Exactly solvable pieces for the SU(3) Heisenberg model on the star lattice, J = (3/4, 1)

SU(3) spins, each with three colours, sit on the infinite star lattice (3.12²). Its 2D cell has six sites (A1 to A6), and A6(0,−1) is A6 shifted by (0,−1) cells. Each cell's nine bonds form two symmetry classes:
class 1, J₁ = 3/4: A1–A2, A1–A3, A2–A3, A4–A5, A4–A6, A5–A6 (making triangles)
class 2, J₂ = 1: A1–A6(0,−1), A2–A4, A3–A5(−1,0) (making dimers)
H = Σ J Pᵢⱼ counts each bond once, and Pᵢⱼ swaps two sites' colours. Bound the ground-state energy per site, e.

Let pₖ be the mean of ⟨P⟩ over class k. The classes have 1 and 1/2 bonds per site, so e = (3/4)p₁ + (1/2)p₂. An operator inequality on a small piece, averaged over its symmetry copies, constrains p₁ and p₂ in any state. Minimizing e under such constraints gives a lower bound. A piece's sites are numbered as listed. The sum C of all swaps within a set equals Σ (column − row) over the boxes of its Young diagram, which has at most three rows, and subsets' diagrams combine by the Littlewood–Richardson rule. Diagrams are given by row lengths, in the order of the C terms.

Single bonds allow −1 ≤ p₁, p₂ ≤ 1, so e ≥ −5/4, with the optimum p = (−1, −1).

Stars.
(a) On the three-arm star {A1, A2, A3, A6(0,−1)}, P₁₂+P₁₃+P₁₄ = C(1…4) − C(2…4) has minimum −2, at [2,1,1] [2,1] (C = −2, 0), and next −1, at [3,1] [3] (C = 2, 3). Its bonds 1–2, 1–3 (class 1) and 1–4 (class 2) give 2p₁ + p₂ ≥ −2, which the last optimum's −3 violates.
By p₂ ≥ −1 and (a), e = (1/8)p₂ + (3/8)(2p₁ + p₂) ≥ −1/8 − 3/4 = −7/8, now at p = (−1/2, −1).

Simplices gain nothing, as p = (−1/2, −1) still satisfies the one inequality kept for these pieces: 3p₁ ≥ −3, from equal weights on the triangle {A1, A2, A3}.

Pieces with weighted inner bonds gain nothing, as p = (−1/2, −1) still satisfies all 3 inequalities kept for these pieces, which aren't listed here.

Trial states give upper bounds.
A group of n sites, antisymmetrized in n colours, has P = −1 inside. Between groups of n and m sites with s colours in common, ⟨P⟩ = s/(nm).
Colour {A1, A6(0,−1)} with 1,2, {A2, A4} with 2,3 and {A3, A5(−1,0)} with 1,3, and repeat in every cell. Then p₁ = 1/4 and p₂ = −1, so e ≤ −5/16 = −0.3125.
Random colours have e = 5/12, and the trial state gains 35/48 on that.

Each row keeps the pieces above it, except in the last column. Gaps run from the exact fractions above to the −5/16 of the trial state, relative to that gain.
pieces added | inequalities kept for these pieces (the strongest for each left side) | e ≥ | gap | e ≥ from these and single bonds
single bonds | 4 | −1.2500 | 129% | −1.2500
stars | 3 | −0.8750 | 77% | −0.8750
simplices | 1 | −0.8750 | 77% | −1.2500
pieces with weighted inner bonds | 3 | −0.8750 | 77% | −1.2500
Of the inequalities kept in all rows together, five aren't printed above, as no bound in the table needs them.

So −0.8750 ≤ e ≤ −0.3125. The trial state leaves slack 0 in p₂ ≥ −1 and 3/2 in (a). Multiplied by 1/8 and 3/8, that is 0% and 100% of the gap of 9/16. With e ≤ −5/16, single bonds and the lettered inequalities force p₁ ≤ 0.250; p₂ ≤ 0.875.

Varying J₁ alone needs no new inequality. The bound is then a broken line:
J₁ | optimal p | e ≥
0 to 1 | (−1/2, −1) | −1/2 − (1/2)J₁
1 to 2 | (−1, 0) | −J₁